Second-order perturbation theory made rigorous: a lower bound on the ²S energy of Hf⁶⁷⁺

In Hf⁶⁷⁺, N = 5 electrons move around a fixed nucleus of charge Z = 72. In atomic units their nonrelativistic Hamiltonian is H = Σ h_i + Σ 1/r_ij, with h = −½∇² − Z/r and the second sum over the 10 pairs. We bound E, the lowest energy with total spin S = 1/2, orbital angular momentum L = 0 and even parity, in the continuum and not just in a basis set. H conserves those and the z components of S and L, so we fix them all. States and levels of H always mean those of this sector. Working is shown rounded, but the final bounds have been verified in interval arithmetic from the exact integrals. Bounds on E are rounded outwards, and the windows between them come from the printed numbers. Some other working uses unrounded values, so its last digits may not match, and a number printed as zero may only be small.

Shells and pairs
The levels of h are −Z²/2n², which is −2592 for the K shell (1s) and −648 for the L shell (2s and 2p). Call everything orthogonal to them external, or X. There h ≥ −Z²/18 = −288.0. The lowest occupation of the shells is K²L³, with a one-electron energy of −(11/8)Z² = −7128. Its only ²S term comes from the configuration 1s² 2s 2p². Call it Φ. Here are the hydrogenic pair states ψ, with the mean number of pairs that Φ has in each. The last column is the squared norm of the part of ψ/r₁₂ in which both electrons are external.
pair | number | ⟨r₁₂⟩ | ⟨1/r₁₂⟩ | both external
1s² ¹S | 1 | 0.03038 | 45.00 | 993
1s2s ¹S | 1/2 | 0.08570 | 16.69 | 189
1s2s ³S | 3/2 | 0.08697 | 13.53 | 5.12
1s2p ¹P° | 1 | 0.07095 | 18.71 | 97.9
1s2p ³P° | 3 | 0.07474 | 16.25 | 22.7
2s² ¹S | 0 | 0.1176 | 10.83 | –
2s2p ¹P° | 1/2 | 0.09342 | 13.78 | 66.5
2s2p ³P° | 3/2 | 0.1237 | 9.562 | 8.25
2p² ¹S | 1 | 0.09489 | 15.61 | 170
2p² ³P | 0 | 0.1003 | 11.81 | –
2p² ¹D | 0 | 0.09811 | 13.33 | –
The pairs 2s² ¹S and 2p² ¹S have the same symmetry. The element between them is 0.02622 for r₁₂.

The upper bound
Summed over the pairs, the repulsion is 45.00 + (1/2)·16.69 + (3/2)·13.53 + 18.71 + 3·16.25 + (1/2)·13.78 + (3/2)·9.562 + 15.61 = 178.0, so the hydrogenic state has the energy −6950.0. With Z − q in place of Z in its orbitals, it has −(11/8)(Z² − q²) + 2.472(Z − q). That is least at q = 0.899, and gives E ≤ −6951.1. Hydrogenic orbitals with the separate charges 71.6 for 1s, 70.6 for 2s and 69.7 for 2p, made orthogonal in order of n, give E ≤ −6951.9.

Floors under the other states
Bazley's inequality says that 1/r₁₂ ≥ Π(Π r₁₂ Π)⁻¹Π for any projector Π on pair states. For each pair we may choose Π according to where the other electrons are, since that commutes with everything that acts on the pair. Take Π to project on the KK, KL or LL pair states, whichever makes the number of K electrons 2. The resulting Hamiltonian conserves the occupation of the shells. With two K electrons, each pair within the K and L shells keeps a repulsion of 1/⟨r₁₂⟩. The exception is 2s² ¹S with 2p² ¹S, whose 2 × 2 matrix has to be inverted. That gives them 9.064 and 11.23, with −2.504 between them. All other pairs keep nothing.

In K²L²X, the K and L electrons must have spin 0 or 1. Of such terms, 1s² 2s² with 1s² 2p² ¹S keeps the least repulsion, 32.91 + 11.67 + 3·11.50 + 9.064 = 88.1 in 1s² 2s², likewise 98.4 in 1s² 2p², and −2.5 between them. The lower eigenvalue of that matrix is 87.6. In the same way, each other occupation that occurs in the sector has a floor under its energy.
occupation | one-electron energy ≥ | lowest term | repulsion kept | floor
K²L²X | −6768.0 | 1s² 2s² with 1s² 2p² ¹S | 87.6 | −6680.4
K²LX² | −6408.0 | 1s² 2s ²S | 56.0 | −6352.0
KL⁴ | −5184.0 | – | 0 | −5184.0
KL³X | −4824.0 | – | 0 | −4824.0
KL²X² | −4464.0 | – | 0 | −4464.0
L⁵ | −3240.0 | – | 0 | −3240.0
L⁴X | −2880.0 | – | 0 | −2880.0
L³X² | −2520.0 | – | 0 | −2520.0
Of the remaining occupations that symmetry doesn't rule out, K²X³ has the lowest floor, −6015.1.
Φ itself keeps a repulsion of 138.9, for an energy of −6989.1. So far, then, E ≥ −6989.1.

Treating Φ exactly
We needn't give up any repulsion in Φ. Let μ = ⟨Φ|H|Φ⟩ = −6950.0, and let R = (H − μ)Φ be the residual. Divide the states orthogonal to Φ into parts, such that H is at least the operator that equals μ + g_c on part c, and let w_c be the squared norm of R in that part. For a state aΦ + Σ χ_c, completing the square in each χ_c gives
⟨H − μ + x⟩ ≥ x|a|² + Σ [2 Re(a⟨χ_c|R⟩) + (x + g_c)|χ_c|²] ≥ [x − Σ w_c/(x + g_c)]|a|².
So E ≥ μ − x whenever every x + g_c is positive and x ≥ Σ w_c/(x + g_c). This is the Feshbach–Schur, or Löwdin, bound. Each gap g_c is a floor less μ.

Since Φ is an eigenstate of Σ h_i, R is just the part of (Σ 1/r_ij)Φ that is orthogonal to Φ. Its weight in KL²X² is (1/2)·189 + (3/2)·5.12 + 97.9 + 3·22.7 = 268. Its weight in K²L²X can be estimated from the spherical mean Y(r) of the potential that an outer electron feels from the others. The external part of Y times its orbital has a squared norm of ⟨Y²⟩ less the part within K and L, which is 3564 − 3068 = 495 for 2s and 4023 − 3566 = 457 for 2p. That adds up to 1409 over the outer electrons, and with exchange and the other moves it is 1149. Its whole squared norm is the variance σ² = 3157, and the lowest gap is g = 269.6. Temple's inequality would give x = σ²/g = 11.7. Our inequality with a single part needs x(x + 269.6) = 3157, or x = 11.2. But not all of R lies at the lowest floor. With one part for each occupation, x = 5.1:
part | weight w | gap g | w/(x + g)
K²L²X | 1149 | 269.6 | 4.2
K²LX² | 216 | 598.0 | 0.4
KL⁴ | 88.3 | 1766 | 0.0
KL³X | 397 | 2126 | 0.2
KL²X² | 268 | 2486 | 0.1
L⁵ | 6.04 | 3710 | 0.0
L⁴X | 39.0 | 4070 | 0.0
L³X² | 993 | 4430 | 0.2

Step 1
We can divide a part further by the hydrogenic shell n of its external electrons, counting the continuum as n = ∞. Beyond shell n, each has h ≥ −Z²/2(n + 1)². At each step we try separating the next shell wherever we can, as far as n = 4 for one external electron and n = 3 for two.

Fixing the angular momentum l of a lone external electron fixes the parity of the others and limits their L, which can rule out their lowest term. In each part of K²L²X that isn't yet divided by l, we try separating the l with the most weight among those that would raise the floor.

The Hamiltonian H′ behind the floors discards D = H − H′ ≥ 0, whose mean in Φ is Δ = 178.0 − 138.9 = 39.0. With P = |Φ⟩⟨Φ|, our bound amounts to dropping (1 − P)D(1 − P). If we drop (1 − τP)D(1 − τP) instead, R is multiplied by τ, and Φ loses (1 − τ)²Δ. Writing s = Σ w_c/(x + g_c), the condition becomes x ≥ (1 − τ)²Δ + τ²s, which at the best τ is x ≥ sΔ/(s + Δ).

Of the seven divisions that we try, we list the best two.
try | x falls by
separate n = 3 in K²L²X | 0.9
separate n = 3 in K²LX² | 0.1
use the discarded repulsion | 0.6
So we separate n = 3 in K²L²X. Then x = 4.2, with:
part | weight w | gap g | w/(x + g)
K²L²X with n = 3 for X | 372 | 269.6 | 1.4
K²L²X with n ≥ 4 for X | 777 | 395.6 | 1.9

Step 2
The floors don't need any repulsion in Φ. So where Π would put a pair's electron back in the L shell to make K²L³, we can instead project on pairs with that electron in shell n = 3. The largest eigenvalue of r₁₂ is under 13.62/Z with a K partner and 16.81/Z with an L partner, so that shell's floor in K²L²X rises by 72(2/13.62 + 2/16.81) = 19.1. But Φ then keeps only its KK repulsion, so Δ grows to 145.0.

Of the eight divisions that we try, we list the best two.
try | x falls by
separate n = 4 in K²L²X | 0.2
separate n = 3 in K²LX² | 0.1
let the n = 3 electron of K²L²X feel the repulsion | 0.1
use the discarded repulsion | 0.4
So we use the discarded repulsion. Then x = 3.8, with s = 4.2.

Step 3
Of the eight divisions that we try, we list the best three.
try | x falls by
separate l = 1 in K²L²X with n = 3 for X | 0.0
separate n = 4 in K²L²X | 0.2
separate n = 3 in K²LX² | 0.1
let the n = 3 electron of K²L²X feel the repulsion | −0.2
We keep a try only if it lowers x by at least 0.2, before rounding. Here none does, so we stop.

The proof
Take x = 3.9. The lowest gap of any state is 269.6, so every x + g_c is positive, and Σ w_c/(x + g_c) = 371.72/273.51 + 777.48/399.51 + 215.69/601.94 + 88.334/1769.9 + 397.10/2129.9 + 267.99/2489.9 + 6.0426/3713.9 + 38.995/4073.9 + 993.17/4433.9 = 4.24. With Δ = 39.02, that makes sΔ/(s + Δ) = 3.83 ≤ x. So E ≥ μ − 3.9, with μ ≥ −6950.1.

Result
−6954.0 ≤ E ≤ −6951.9. The window of 2.1 is 1.2% of the hydrogenic state's repulsion, where Bazley's inequality alone left 37.2. For comparison, we try the hydrogenic states of six other terms, each at its best q. Two come out below our window, and the higher of those is 1s² 2s 2p² ⁴P. It has a repulsion of 2.390Z, so with q = 0.869 its energy is at most −6956.9. That proves that the lowest ²S state lies at least 2.9 above the lowest ⁴P state.